Three strictly correlated electrons in a dot of 15 squares

In the continuous plane, the density ρ is constant on unit squares, listed with their lowest corners: A (4,0) 0.1, B (3,1) 0.2, C (1,2) 0.2, D (2,2) 0.3, E (3,2) 0.2, F (1,3) 0.2, G (2,3) 0.3, H (3,3) 0.3, J (4,3) 0.2, K (0,4) 0.1, L (1,4) 0.2, M (2,4) 0.3, P (3,4) 0.2, Q (1,5) 0.1, R (3,5) 0.1. Pairs at distance d repel with w = 1/d. V is the least mean repulsion of any plan, a joint distribution of the 3 positions with density ρ.

Bounds on V are rounded outwards (lower ones down, upper ones up). Gaps come from the printed numbers.

With ∫rρ = (8.2, 10.3) and ∫r²ρ = 65.40, the mean d² of a pair is at most (65.40 − 173.33/3) ≈ 7.62, which would need a fixed centre of mass. As w is falling and convex in d², V ≥ 1.086.

A plan on cell centres becomes a continuous one, with the same distances, when all particles slide together across their cells. This one gives V ≤ 1.329:
probability | cells | d² | repulsion, rounded
0.1 | AFH | 18, 10, 4 | 0.236 + 0.316 + 0.500 = 1.052
0.1 | BGQ | 5, 20, 5 | 0.447 + 0.224 + 0.447 = 1.118
0.1 | BGR | 5, 16, 5 | 0.447 + 0.250 + 0.447 = 1.144
0.1 | CEM | 4, 5, 5 | 0.500 + 0.447 + 0.447 = 1.394
0.1 | CHM | 5, 5, 2 | 0.447 + 0.447 + 0.707 = 1.601
0.1 | DHL | 2, 5, 5 | 0.707 + 0.447 + 0.447 = 1.601
0.1 | DJM | 5, 4, 5 | 0.447 + 0.500 + 0.447 = 1.394
0.1 | DLP | 5, 5, 4 | 0.447 + 0.447 + 0.500 = 1.394
0.1 | EFP | 5, 4, 5 | 0.447 + 0.500 + 0.447 = 1.394
0.1 | GJK | 4, 5, 17 | 0.500 + 0.447 + 0.243 = 1.190

For a lower bound, take any plan and round each coordinate up or down at random, independently and without bias, to a mesh of spacing h. That adds a variance of h²/6 on average, so if w″ ≤ κ the repulsion rises by at most κh²/6 for each pair and axis, or κh² in all. Lowering 1/d to (3c² − d²)/(2c³) for d < c makes κ = 2/c³. Whatever the plan, each cell's weight goes equally to its corners, giving node occupations m. So for any potential u on the nodes, the rounded plan costs at least the mesh bound, Σmu + min(repulsion − Σu), minimized over all their configurations. For h = 1 and c = 2.5, with an optimal u rounded:
y = 0, x = 4, 5: m = 0.025, 0.025; u = 0.043, 0
y = 1, x = 3, 4, 5: m = 0.05, 0.075, 0.025; u = 0.226, 0.17, 0.089
y = 2, x = 1, 2, 3, 4: m = 0.05, 0.125, 0.175, 0.1; u = 0.262, 0.403, 0.451, 0.357
y = 3, x = 1, 2, 3, 4, 5: m = 0.1, 0.25, 0.275, 0.175, 0.05; u = 0.358, 0.568, 0.611, 0.498, 0.271
y = 4, x = 0, 1, 2, 3, 4, 5: m = 0.025, 0.125, 0.25, 0.275, 0.175, 0.05; u = 0.179, 0.364, 0.564, 0.613, 0.498, 0.271
y = 5, x = 0, 1, 2, 3, 4: m = 0.025, 0.1, 0.15, 0.15, 0.075; u = 0.118, 0.271, 0.412, 0.457, 0.357
y = 6, x = 1, 2, 3, 4: m = 0.025, 0.025, 0.025, 0.025; u = 0.118, 0.196, 0.224, 0.168
Rounded down, Σmu is 1.3170 and the minimum is −0.1865, with particles at (3, 2), (4, 4) and (1, 5).

Finer meshes, with upper bounds from sliding plans across cells of side h (the best of which stands for V in gap/V), give
h | nodes | c | mesh bound | κh², rounded up | V ≥ | V ≤ | gap/V | time
1 | 29 | 2.5 | 1.130 | 0.128 | 1.002 | 1.329 | 26% | 0.03 s
1/2 | 87 | 2.2 | 1.198 | 0.047 | 1.151 | 1.272 | 9.6% | 0.2 s
1/3 | 175 | 2 | 1.225 | 0.028 | 1.197 | 1.262 | 5.2% | 0.8 s
1/4 | 293 | 2 | 1.227 | 0.016 | 1.211 | 1.259 | 3.8% | 3 s

Averages over the finest plan (uncertified):
one electron in | the others' centre | nearest neighbour
A, around (4.5, 0.5) | (2.5, 3.8) | 3.3
B, around (3.5, 1.5) | (2.4, 4.1) | 2.3
C, around (1.5, 2.5) | (3.2, 3.8) | 2.2
D, around (2.5, 2.5) | (2.7, 4.2) | 1.9
E, around (3.5, 2.5) | (2.3, 4.1) | 2.0
F, around (1.5, 3.5) | (3.4, 3.3) | 2.0
G, around (2.5, 3.5) | (3.0, 3.4) | 1.9
H, around (3.5, 3.5) | (2.2, 3.4) | 1.9
J, around (4.5, 3.5) | (2.1, 3.5) | 2.2
K, around (0.5, 4.5) | (3.1, 3.2) | 2.6
L, around (1.5, 4.5) | (3.3, 2.8) | 2.1
M, around (2.5, 4.5) | (2.9, 2.7) | 2.0
P, around (3.5, 4.5) | (2.4, 2.9) | 2.0
Q, around (1.5, 5.5) | (3.0, 3.1) | 2.6
R, around (3.5, 5.5) | (2.7, 3.0) | 2.4